Closed walks for free fermions on a graph of six sites and six bonds

Each site has one fermion mode, and the number of particles is free. Enclose the lowest eigenvalue E₀ of
  (a) H = (−c₁†c₂ − c₂†c₃ − 2c₂†c₄ − c₄†c₅ − c₄†c₆ − 2c₅†c₆ + h.c.) + c₁†c₁ + c₂†c₂ + c₃†c₃ + c₄†c₄ + c₅†c₅ + c₆†c₆
  (b) H = (−2c₁†c₂ − 2c₂†c₃ − c₂†c₄ − c₄†c₅ − c₄†c₆ − 2c₅†c₆ + h.c.) + 2c₅†c₅ + 2c₆†c₆

Bounds, including intermediate ones, are rounded outwards (lower ones down, upper ones up). Percentages come from the rounded numbers as printed.

(a) Let T be the one-particle matrix. Filling its negative levels gives E₀ = (tr T − S)/2, with S = tr |T|. S is bounded through the traces of powers of T, which are sums over closed walks. Here tr T = 6. Applied to each site's unit vector, T, T² and T³ give
  site 1 (and 3, in another order): (1, −1, 0, 0, 0, 0), (2, −2, 1, 2, 0, 0), (4, −9, 3, 6, −2, −2)
  site 2: (−1, 1, −1, −2, 0, 0), (−2, 7, −2, −4, 2, 2), (−9, 19, −9, −22, 2, 2)
  site 4: (0, −2, 0, 1, −1, −1), (2, −4, 2, 7, 0, 0), (6, −22, 6, 15, −7, −7)
  site 5 (and 6): (0, 0, 0, −1, 1, −2), (0, 2, 0, 0, 6, −3), (−2, 2, −2, −7, 12, −15)
Their squared norms add up to tr T² = 2·2 + 7 + 7 + 2·6 = 30, tr T⁴ = 2·13 + 81 + 73 + 2·49 = 278 and tr T⁶ = 2·150 + 1015 + 879 + 2·430 = 3054. By Hölder's inequality, √((tr T²)³/tr T⁴) ≤ S ≤ √(n tr T²) for n sites. That is √(30³/278) ≤ S ≤ √(6·30), or 9.8550 ≤ S ≤ 13.4165.

By the rows' sums of absolute values, every level has a size x between 0 and 5. Sum over the levels a polynomial that is nonnegative there, and whose only odd power is x:
  (x − 2)²(5 − x)(x + 9) = −x⁴ + 57x² − 196x + 180, so S ≤ (−278 + 57·30 + 180·6)/196 = 628/49 ≤ 12.8164
  (x² − 5x + 5)²(x² + 10x + 30) = x⁶ − 35x⁴ + 575x² − 1250x + 750, so S ≤ (3054 − 35·278 + 575·30 + 750·6)/1250 = 12.0592
  x(x − 3)²(5 − x)(11x² + 121x + 384) = −11x⁶ + 518x⁴ − 9531x² + 17280x, so S ≥ (11·3054 − 518·278 + 9531·30)/17280 = 1097/108 ≥ 10.1574
Finally, E₀ = (6 − S)/2.

Hence −3.0296 ≤ E₀ ≤ −2.0787, a gap of 19% of the upper bound's depth below the spectrum's mean (at 3). Numerically (uncertified) E₀ ≈ −2.8914, so the upper bound has 85% of the slack.

(b) Here tr T = 4. Applied to each site's unit vector, T, T² and T³ give
  site 1 (and 3): (0, −2, 0, 0, 0, 0), (4, 0, 4, 2, 0, 0), (0, −18, 0, 0, −2, −2)
  site 2: (−2, 0, −2, −1, 0, 0), (0, 9, 0, 0, 1, 1), (−18, 0, −18, −11, 0, 0)
  site 4: (0, −1, 0, 0, −1, −1), (2, 0, 2, 3, 0, 0), (0, −11, 0, 0, −3, −3)
  site 5 (and 6): (0, 0, 0, −1, 2, −2), (0, 1, 0, 0, 9, −7), (−2, 0, −2, −3, 32, −32)
So tr T² = 2·4 + 9 + 3 + 2·9 = 38, tr T⁴ = 2·36 + 83 + 17 + 2·131 = 434 and tr T⁶ = 2·332 + 769 + 139 + 2·2065 = 5702. By Hölder's inequality, √(38³/434) ≤ S ≤ √(6·38), or 11.2442 ≤ S ≤ 15.0997.

Now x ≤ 5:
  (x − 2)²(5 − x)(x + 9) = −x⁴ + 57x² − 196x + 180, so S ≤ (−434 + 57·38 + 180·6)/196 = 703/49 ≤ 14.3470
  (x² − 5x + 5)²(x² + 10x + 30) = x⁶ − 35x⁴ + 575x² − 1250x + 750, so S ≤ (5702 − 35·434 + 575·38 + 750·6)/1250 = 13.4896
  x(x − 3)²(5 − x)(11x² + 121x + 384) = −11x⁶ + 518x⁴ − 9531x² + 17280x, so S ≥ (11·5702 − 518·434 + 9531·38)/17280 = 2779/240 ≥ 11.5791
Finally, E₀ = (4 − S)/2.

Hence −4.7448 ≤ E₀ ≤ −3.7895, a gap of 17% of the upper bound's depth below the spectrum's mean (at 2). Numerically E₀ ≈ −4.3589, so the upper bound has 60% of the slack.